Cluster expansion of a lattice gas on the rock-salt lattice: how to share the energy among clusters

The infinite rock-salt lattice consists of the integer points (x, y, z), of type A where x + y + z is even and B where it is odd, with metric R² = x² + y² + z². Each site has an occupation n = 0 or 1, and H = Σ V nᵢnⱼ + Σ W nᵢnⱼnₖ − Σ μ nᵢ, counting each pair once, with couplings labelled by symmetry class. W acts on every image of the right triangle (0,0,0), (1,0,0), (0,1,0) (6 per site).

class | R² | example | pairs per site
1 | 1 | (0,0,0) to (1,0,0), A–B | 3
2 | 2 | (0,0,0) to (1,1,0), A–A | 3

Bound the ground-state energy per site, E₀, for (V₁, V₂, W, μ) = (4, −1, 1, 30), (5, 1, −2, 17) and (−5, 2, 2, 15).

With spatial averages θ = ⟨n⟩, P = ⟨nᵢnⱼ⟩ and T = ⟨nᵢnⱼnₖ⟩, the energy per site is E = 3V₁P₁ + 3V₂P₂ + 6WT − (1/2)μθ_A − (1/2)μθ_B. If a cluster's energy ε averages to E over its symmetry images, then E₀ ≥ min ε. Equal shares divide each coefficient by the number of such terms in the cluster. Optimized shares, from a linear program, move weight between terms that are congruent under the lattice's symmetries. Consistent marginals also allow differences of congruent products that are not in H, which average to zero too. Every bound is checked exactly on all states. The clusters need not be nested, and a site's letter also stands for its value.

sites | cluster | terms in θ_A, θ_B, P₁, P₂, T | states up to symmetry
8 | a (0,0,0), b (1,0,0), c (0,1,0), d (1,1,0), e (0,0,1), f (1,0,1), g (0,1,1), k (1,1,1) | 4, 4, 12, 6, 12 | 35
9 | a (0,−1,0), b (1,−1,0), c (2,−1,0), d (0,0,0), e (1,0,0), f (2,0,0), g (0,1,0), k (1,1,0), l (2,1,0) | 4, 5, 12, 4, 8 | 102
11 | a (0,0,−1), b (1,0,−1), c (0,−1,0), d (1,−1,0), e (−1,0,0), f (0,0,0), g (1,0,0), k (0,1,0), l (1,1,0), m (0,0,1), o (1,0,1) | 5, 6, 14, 8, 16 | 440
12 | a (0,0,0), b (1,0,0), c (2,0,0), d (0,1,0), e (1,1,0), f (2,1,0), g (0,0,1), k (1,0,1), l (2,0,1), m (0,1,1), o (1,1,1), p (2,1,1) | 6, 6, 20, 11, 22 | 720

The 8-site cluster can be checked by hand. The table below lists its states up to symmetry, with their sums of the terms in θ_A, θ_B, P₁, P₂, T, and their energies.
For (4, −1, 1, 30), equal shares for (θ_A, θ_B, P₁, P₂, T) are (−15/4, −15/4, 1, −1/2, 1/2), which gives ε₁ ≥ −75/4.
For (5, 1, −2, 17), equal shares are (−17/8, −17/8, 5/4, 1/2, −1), which gives ε₂ ≥ −89/8.
For (−5, 2, 2, 15), equal shares are (−15/8, −15/8, −5/4, 1, 1), which gives ε₃ ≥ −51/4.

abcdefgk | sums of its terms | 4ε₁ | 8ε₂ | 8ε₃
00000000 | 0, 0, 0, 0, 0 | 0 | 0 | 0
00000001 | 0, 1, 0, 0, 0 | −15 | −17 | −15
00000010 | 1, 0, 0, 0, 0 | −15 | −17 | −15
00000011 | 1, 1, 1, 0, 0 | −26 | −24 | −40
00000110 | 2, 0, 0, 1, 0 | −32 | −30 | −22
00000111 | 2, 1, 2, 1, 0 | −39 | −27 | −57
00001001 | 0, 2, 0, 0, 0 | −30 | −34 | −30
00001011 | 1, 2, 2, 0, 1 | −35 | −39 | −57
00001111 | 2, 2, 4, 1, 2 | −42 | −40 | −76
00010110 | 3, 0, 0, 3, 0 | −51 | −39 | −21
00010111 | 3, 1, 3, 3, 0 | −54 | −26 | −66
00011000 | 1, 1, 0, 0, 0 | −30 | −34 | −30
00011001 | 1, 2, 1, 0, 0 | −41 | −41 | −55
00011010 | 2, 1, 1, 1, 0 | −43 | −37 | −47
00011011 | 2, 2, 3, 1, 1 | −48 | −42 | −74
00011110 | 3, 1, 2, 3, 0 | −58 | −36 | −56
00011111 | 3, 2, 5, 3, 2 | −57 | −39 | −85
00101001 | 0, 3, 0, 0, 0 | −45 | −51 | −45
00101011 | 1, 3, 3, 0, 3 | −42 | −62 | −66
00101101 | 1, 3, 2, 0, 1 | −50 | −56 | −72
00101111 | 2, 3, 5, 1, 4 | −49 | −63 | −85
00111100 | 2, 2, 2, 1, 0 | −54 | −44 | −72
00111101 | 2, 3, 4, 1, 2 | −57 | −57 | −91
00111110 | 3, 2, 4, 3, 1 | −63 | −41 | −83
00111111 | 3, 3, 7, 3, 5 | −58 | −60 | −96
01101001 | 0, 4, 0, 0, 0 | −60 | −68 | −60
01101011 | 1, 4, 3, 0, 3 | −57 | −79 | −81
01101111 | 2, 4, 6, 1, 6 | −56 | −86 | −94
01111110 | 3, 3, 6, 3, 3 | −66 | −54 | −102
01111111 | 3, 4, 9, 3, 9 | −57 | −89 | −99
10010110 | 4, 0, 0, 6, 0 | −72 | −44 | −12
10010111 | 4, 1, 3, 6, 0 | −75 | −31 | −57
10011111 | 4, 2, 6, 6, 2 | −74 | −34 | −86
10111111 | 4, 3, 9, 6, 6 | −69 | −53 | −99
11111111 | 4, 4, 12, 6, 12 | −60 | −88 | −96

For (4, −1, 1, 30), take vacancies only at (1,0,0), (0,1,0), (0,0,1), with periods (2,0,0), (0,2,0), (0,0,2) (8-site cell, space group Pm-3m). Its moments (θ_A, θ_B, P₁, P₂, T) are (1, 1/4, 1/4, 1, 0), so E₀ ≤ −75/4. The table gives a lowest state of each cluster under equal shares, and its lower bounds. Gaps, in brackets, are relative to the ordering energy (a uniformly random configuration’s energy minus this one’s), −12 + 75/4 = 27/4. Consistent marginals gain nothing over optimized shares on these clusters. An entry “same” repeats the bound to its left.

sites | lowest state | equal | optimized
8 | 10010111 | −75/4 | same
9 | 111101111 | −22 (48%) | −39/2 (11%)
11 | 11111001111 | −158/7 (57%) | −19 (3.7%)
12 | 101111111101 | −1084/55 (14%) | −75/4

So E₀ = −75/4. On 9 sites equal shares pick 111101111, which, averaged over the cluster's symmetries, gives ⟨be⟩ = 0 but ⟨ab⟩ = 1, although these are congruent.

For (5, 1, −2, 17), take vacancies only at (0,0,0), with periods (2,0,0), (0,2,0), (0,0,2) (8-site cell, space group Pm-3m). Its moments are (3/4, 1, 3/4, 1/2, 3/4), so E₀ ≤ −89/8. Gaps, in brackets, are relative to the ordering energy, −11/2 + 89/8 = 45/8. Consistent marginals gain nothing over optimized shares on these clusters.

sites | lowest state | equal | optimized
8 | 01111111 | −89/8 | same
9 | 101111101 | −45/4 (2.2%) | same
11 | 10101111010 | −447/35 (29%) | −67/6 (0.74%)
12 | 111101111111 | −1481/132 (1.7%) | −89/8

So E₀ = −89/8. On 11 sites equal shares pick 10101111010, which gives ⟨af⟩ = 1 but ⟨ab⟩ = 0.

For (−5, 2, 2, 15), take vacancies only at (0,0,0), (1,1,1), with periods (2,0,0), (0,2,0), (0,0,2) (8-site cell, space group Pm-3m). Its moments are (3/4, 3/4, 1/2, 1/2, 1/4), so E₀ ≤ −51/4. Gaps, in brackets, are relative to the ordering energy, −33/4 + 51/4 = 9/2. Consistent marginals gain nothing over optimized shares on these clusters.

sites | lowest state | equal | optimized
8 | 01111110 | −51/4 | same
9 | 111101111 | −35/2 (106%) | −51/4
11 | 11111011111 | −225/14 (74%) | −51/4
12 | 111101101111 | −305/22 (25%) | −51/4

So E₀ = −51/4.

The linear programs for the two largest clusters took 0.2 s on 11 sites and 0.3 s on 12 sites.